29 free fermions in a polyomino of 14 squares

· A B C ·
D E F G ·
H I J K L
M N · · ·

A to N are unit squares. Spinless fermions fill the lowest 29 levels λₙ of the continuum −∇² in their union, which has hard walls. Bound each level and the total energy. What would spin change?

Bounds are rounded outwards (lower ones down, upper ones up). Gaps and percentages come from the printed bounds.

With area 14, the Li–Yau bound on the sum is 2π×29²/14 ≥ 377.4. Cutting the region into rectangles, and freeing each side that isn't entirely wall, lowers every level. A rectangle's levels are π² times the sum of (half-waves/length)² along x and y:

piece | size | hard on | levels/π²
A | 1×1 | left, top | (1/2)² + (1/2)² = 1/2; (1/2)² + (3/2)² = 5/2; (3/2)² + (1/2)² = 5/2; too high: (3/2)² + (3/2)² = 9/2
BCFGJK | 2×3 | bottom, top | 0 + (1/3)² = 1/9; (1/2)² + (1/3)² = 13/36; 0 + (2/3)² = 4/9; (1/2)² + (2/3)² = 25/36; 0 + 1 = 1; 1 + (1/3)² = 10/9; (1/2)² + 1 = 5/4; 1 + (2/3)² = 13/9; 0 + (4/3)² = 16/9; 1 + 1 = 2; (1/2)² + (4/3)² = 73/36; (3/2)² + (1/3)² = 85/36; (3/2)² + (2/3)² = 97/36; too high: 0 + (5/3)² = 25/9
DEHIMN | 2×3 | left, bottom | (1/4)² + (1/6)² = 13/144; (1/4)² + (1/2)² = 5/16; (3/4)² + (1/6)² = 85/144; (1/4)² + (5/6)² = 109/144; (3/4)² + (1/2)² = 13/16; (3/4)² + (5/6)² = 181/144; (1/4)² + (7/6)² = 205/144; (5/4)² + (1/6)² = 229/144; (5/4)² + (1/2)² = 29/16; (3/4)² + (7/6)² = 277/144; (5/4)² + (5/6)² = 325/144; (1/4)² + (3/2)² = 37/16; too high: (3/4)² + (3/2)² = 45/16
L | 1×1 | right, bottom, top | (1/2)² + 1 = 5/4; too high: (3/2)² + 1 = 13/4

Hard partitions raise every level:

piece | size | levels/π²
ABCEFGIJK | 3×3 | (1/3)² + (1/3)² = 2/9; (1/3)² + (2/3)² = 5/9; (2/3)² + (1/3)² = 5/9; (2/3)² + (2/3)² = 8/9; (1/3)² + 1 = 10/9; 1 + (1/3)² = 10/9; (2/3)² + 1 = 13/9; 1 + (2/3)² = 13/9; (1/3)² + (4/3)² = 17/9; (4/3)² + (1/3)² = 17/9; 1 + 1 = 2; (2/3)² + (4/3)² = 20/9; (4/3)² + (2/3)² = 20/9; 1 + (4/3)² = 25/9; (4/3)² + 1 = 25/9; (1/3)² + (5/3)² = 26/9; (5/3)² + (1/3)² = 26/9; (2/3)² + (5/3)² = 29/9; (5/3)² + (2/3)² = 29/9; (4/3)² + (4/3)² = 32/9; 1 + (5/3)² = 34/9; (5/3)² + 1 = 34/9; too high: (1/3)² + 2² = 37/9
DH | 1×2 | 1 + (1/2)² = 5/4; 1 + 1 = 2; 1 + (3/2)² = 13/4; too high: 2² + (1/2)² = 17/4
L | 1×1 | 1 + 1 = 2; too high: 1 + 2² = 5
MN | 2×1 | (1/2)² + 1 = 5/4; 1 + 1 = 2; (3/2)² + 1 = 13/4; too high: (1/2)² + 2² = 17/4

Crouzeix–Raviart levels μₙ on triangles of diameter at most h give 1/λₙ ≤ 1/μₙ + (0.1893h)² (Liu). This proves λ₃₂ ≥ 35.8, which lets the Lehmann–Goerisch method turn 31 piecewise polynomial Ritz functions into lower bounds. Level by level, there are four lower bounds and two upper ones:

n | ≥ cut | ≥ enclosing 5×4 box | ≥ Liu | ≥ Lehmann | ≤ Ritz | ≤ partitioned
1 | 0.89 | 1.01 | 1.78 | 1.79201 | 1.79202 | 2.20
2 | 1.09 | 2.19 | 3.32 | 3.33099 | 3.33100 | 5.49
3 | 3.08 | 2.86 | 5.03 | 5.06257 | 5.06258 | 5.49
4 | 3.56 | 4.04 | 5.76 | 5.77640 | 5.77641 | 8.78
5 | 4.38 | 4.16 | 7.25 | 7.28825 | 7.28826 | 10.97
6 | 4.93 | 5.94 | 8.20 | 8.24618 | 8.24620 | 10.97
7 | 5.82 | 6.02 | 10.04 | 10.11146 | 10.11148 | 12.34
8 | 6.85 | 6.93 | 10.72 | 10.77913 | 10.77915 | 12.34
9 | 7.47 | 7.13 | 12.11 | 12.19647 | 12.19650 | 14.26
10 | 8.01 | 8.78 | 12.42 | 12.49416 | 12.49418 | 14.26
11 | 9.86 | 9.10 | 13.02 | 13.09271 | 13.09273 | 18.65
12 | 10.96 | 10.26 | 15.08 | 15.17680 | 15.17682 | 18.65
13 | 12.33 | 10.48 | 15.83 | 15.92707 | 15.92709 | 19.74
14 | 12.33 | 11.44 | 17.23 | 17.37964 | 17.37967 | 19.74
15 | 12.40 | 11.86 | 17.95 | 18.12541 | 18.12545 | 19.74
16 | 14.05 | 12.33 | 19.45 | 19.63727 | 19.63732 | 19.74
17 | 14.25 | 13.42 | 19.60 | 19.73920 | 19.73921 | 21.94
18 | 15.69 | 14.82 | 20.58 | 20.75434 | 20.75437 | 21.94
19 | 17.54 | 15.42 | 22.00 | 22.21603 | 22.21610 | 27.42
20 | 17.88 | 15.81 | 23.19 | 23.46222 | 23.46234 | 27.42
21 | 18.98 | 16.18 | 23.84 | 24.08885 | 24.08901 | 28.52
22 | 19.73 | 16.67 | 25.91 | 26.16911 | 26.16944 | 28.52
23 | 20.01 | 17.00 | 26.53 | 26.82906 | 26.82939 | 31.81
24 | 22.27 | 18.97 | 27.40 | 27.75684 | 27.75722 | 31.81
25 | 22.82 | 19.73 | 28.37 | 28.74318 | 28.74375 | 32.08
26 | 23.30 | 19.76 | 28.82 | 29.18942 | 29.18988 | 32.08
27 | 24.67 | 19.96 | 29.92 | 30.34949 | 30.35013 | 35.10
28 | 24.67 | 21.73 | 30.75 | 31.16564 | 31.16686 | 37.29
29 | 26.59 | 21.81 | 32.11 | 32.51755 | 32.52051 | 37.29

Below, bracketing sums the cut and partitioned columns, and the finer Liu row and the last row sum theirs. The other rows are separate runs. Rows with a polynomial degree use Lehmann–Goerisch and Ritz, on meshes that are plain or graded towards the re-entrant corners. Liu's totals are compared with the last upper bound.

method | size | total ≥ | total ≤ | gap/upper | time
bracketing | 4 and 4 pieces | 386 | 607 | 36% | –
Liu, h = 0.35 | 636 edges | 451.3 | – | 13% | 0.1 s
Liu, h = 0.088 | 10608 edges | 514.2 | – | 1.0% | 2.3 s
degree 2 | 189 functions | no bound, as Ritz value 31 is 37.16 | 544.1 | – | 20 ms
degree 3 | 451 functions | 511.3 | 521.0 | 1.9% | 70 ms
degree 3, graded | 757 functions | 514.4 | 520.5 | 1.2% | 0.1 s
degree 5, graded | 3051 functions | 519.3974 | 519.4051 | 0.0015% | 0.3 s

With spin ½, the 29 particles can share orbitals.

up, down | lower | upper | share of the polarized energy
28, 1 | 488.67 | 488.68 | 94%
27, 2 | 460.83 | 460.85 | 89%
26, 3 | 435.55 | 435.56 | 84%
25, 4 | 412.13 | 412.14 | 79%
24, 5 | 390.68 | 390.69 | 75%
23, 6 | 371.17 | 371.18 | 71%
22, 7 | 354.45 | 354.46 | 68%
21, 8 | 339.06 | 339.07 | 65%
20, 9 | 327.17 | 327.18 | 63%
19, 10 | 316.20 | 316.21 | 61%
18, 11 | 307.08 | 307.09 | 59%
17, 12 | 301.50 | 301.51 | 58%
16, 13 | 297.69 | 297.70 | 57%
15, 14 | 295.43 | 295.44 | 57%